Two proposed lower bounds for three attracting masses, 7, 7 and 9

In the 3D continuum (ħ = 1), three particles with masses 7, 7 and 9 have
H = p₁²/14 + p₂²/14 + p₃²/18 − 1/r₁₂ − 2/r₁₃ − 5/r₂₃.
E is the bottom of the spectrum at zero total momentum, with no exchange symmetry imposed.
Test these claims.
(a) E is concave in the inverse masses and couplings, so they may be replaced by their means, 25/189 and 8/3. Hall and Post's bound then gives E ≥ −(9/8)·(8/3)²/(25/189).
(b) With reduced masses 7/2, 63/16 and 63/16, no pair can lie below its own ground state, so E ≥ −7/4 − 63/8 − 1575/32.

Final and intermediate bounds are rounded outwards (lower ones down, upper ones up), with their coefficients rounded in the safe direction. The gap comes from the printed bounds.

1. A trial state. Any state's mean energy bounds E from above. Put r₁₂ = x + y, r₁₃ = x + z, r₂₃ = y + z, with volume r₁₂r₁₃r₂₃ dx dy dz. For the weight exp(−αx − βy − γz), let Π = αβγ. In units of 1/Π³, the overlap (the integral of 1) is 2(α + β + γ)(αβ + αγ + βγ) − 4Π, and the integral of 1/r₁₂ is 2α²β² + (α + β + γ)Π. By parts, ψ = e^(−F) has ⟨p²⟩ = ⟨∇²F⟩/2. Take ψ = exp(−r₁₂ − 3r₁₃/2 − 7r₂₃/2).
ψ² has (α, β, γ) = (5, 9, 10), Π = 450 and overlap 2·24·185 − 4·450 = 7080. 1/r₁₂ gives 2·45² + 10800 = 14850, 1/r₁₃ gives 2·50² + 10800 = 15800 and 1/r₂₃ gives 2·90² + 10800 = 27000.
Then p₁² gives 14850 + (3/2)·15800 = 38550, p₂² gives 14850 + (7/2)·27000 = 109350 and p₃² gives (3/2)·15800 + (7/2)·27000 = 118200. The kinetic energy is (1/14)·38550 + (1/14)·109350 + (1/18)·118200 = 359750/21 and the net attraction is 14850 + 2·15800 + 5·27000 = 181450.
Multiplying the exponents by λ gives ⟨H⟩ ≤ 2.4197λ² − 25.628λ. At λ ≈ 5.296, E ≤ −25.628²/(4·2.4197) ≤ −67.85.

2. A bound that holds. Each of these momenta is conjugate to its pair's separation, and is squared using p₁ + p₂ + p₃ = 0:
k₁₂ = 0.8p₁ − p₂/5, k₁₂² = 0.8p₁² + p₂²/5 − 0.16p₃²
k₁₃ = 0.8p₁ − p₃/5, k₁₃² = 0.8p₁² − 0.16p₂² + p₃²/5
k₂₃ = 5p₂/8 − 3p₃/8, k₂₃² = −15p₁²/64 + 5p₂²/8 + 3p₃²/8
The kinetic energy is at least 0.0418k₁₂² + 0.0824k₁₃² + 0.122k₂₃², term by term:
p₁²: 0.8·0.0418 + 0.8·0.0824 − (15/64)·0.122 ≤ 1/14
p₂²: 0.2·0.0418 − 0.16·0.0824 + (5/8)·0.122 ≤ 1/14
p₃²: −0.16·0.0418 + 0.2·0.0824 + (3/8)·0.122 ≤ 1/18
As ak² − g/r ≥ −g²/(4a), E ≥ −(1/0.0418 + 4/0.0824 + 25/0.122)/4 ≥ −69.35.

3. The claims.
(a) comes to −60.48, and is false: the trial state lies at least 7.37 below it. Concavity runs the other way: the symmetric system is the mean of the six relabellings of this one, so its energy is at least E.
(b) comes to −58.85 (rounded down), and is false: the trial state lies at least 9 below it. At zero total momentum the pairs' kinetic energies add up to the total only with the weights (mᵢ + mⱼ)/23, which are 14/23, 16/23 and 16/23.

Result: −69.35 ≤ E ≤ −67.85. The gap is 2.2% of the trial state's total binding, 67.85.